A Delsarte–Yudin test of the axes through an eigenspace embedding of the triangular graph T(9) as a ground state of −ln r on ℝP²⁶

N = 36 undirected axes in ℝ²⁷ act as classical particles. Two at an angle θ have the distance r = sin θ. The energy E sums −ln r over all 630 pairs, and E₀ is its minimum. The candidate is the axes through the vertices of the triangular graph T(9), which is distance-regular with intersection array {14, 6; 1, 4}, projected on the eigenspace −2 of its adjacency matrix and normalized.

Bounds are rounded outwards (lower ones down, upper ones up). Unlike other decimals, differences from a bound (also as percentages) use its printed value.

A vertex has 14, 21 others at graph distances 1, 2. The eigenvalue equation for the inner products t_i at distance i reads 14t₁ = −2, 1 + 7t₁ + 6t₂ = −2t₁, so they are −1/7, 1/21. Their squares sum to 4/3 over all vertices, which confirms the dimension 36/(4/3) = 27. For axes these inner products are squared.

With t = cos²θ, a pair has f(t) = −½ ln(1 − t). The zonal polynomials of ℝP²⁶ are P₁ = (27t − 1)/26, P₂ = (899t² − 174t + 3)/728, P₃ = (2387t³ − 1023t² + 93t − 1)/1456, … Decimals are calculated from unrounded values, and then rounded.
t | partners n | f | P₁ | P₂ | P₃
1/441 | 21 | 0.001135074 | −23/637 | 0.0035853 | −0.00054557
1/49 | 14 | 0.01030964 | −11/637 | −53/218491 | 517/1529437
So E/N = ½ Σ n f = 0.0840858. The candidate's structure factors S_k = 1 + Σ n P_k are S₁ = 0, S₂ = 903340/842751, S₃ = 0.99328, so it's a 1-design. Any configuration's S_k are sums of squares, and for h = Σ c_k P_k,
2E/N = 36c₀ − h(1) + Σ n (f − h) + Σ_(k≥1) c_k S_k.
A bound needs h ≤ f and c₁, c₂, … ≥ 0.

Interpolating f at its own 1/441, 1/441, 1/49, 1/49 gives Newton coefficients 0.001135074, 0.5011364, 0.2542239, 0.172484, and h = 0.01958267 + 0.5353684 P₁ + 0.2622446 P₂ + 0.1052102 P₃. It proves E₀/N ≥ −0.1088, and misses the candidate by (c₂S₂ + c₃S₃)/2 ≈ 0.193.

With S₁ = 0 the 35 partners have the mean t = 1/105, so Jensen's inequality suggests a tangent nearby. At t = 1/100, f = 0.005025168 and f′ = 0.5050505, so the tangent is h = 0.01868024 + 0.4863449 P₁. The slack f − h = (t − 1/100)² f⁽²⁾(ξ)/2 is nonnegative, like every derivative of f. Hence E₀/N ≥ (36c₀ − h(1))/2 ≈ (36 × 0.01868024 − 0.505025)/2, and
0.083731 ≤ E₀/N ≤ 0.084086.

These bounds differ by 0.000355, which is 0.14% of the 0.259 saved over random positions. Of the slack, 45.0% comes from t = 1/441 and 55.0% from t = 1/49. The candidate is not a ground state: numerical descent reaches a verified E/N ≤ 0.083794, which is below the candidate's E/N by 0.000292, or 82% of the gap. So 0.083731 ≤ E₀/N ≤ 0.083794.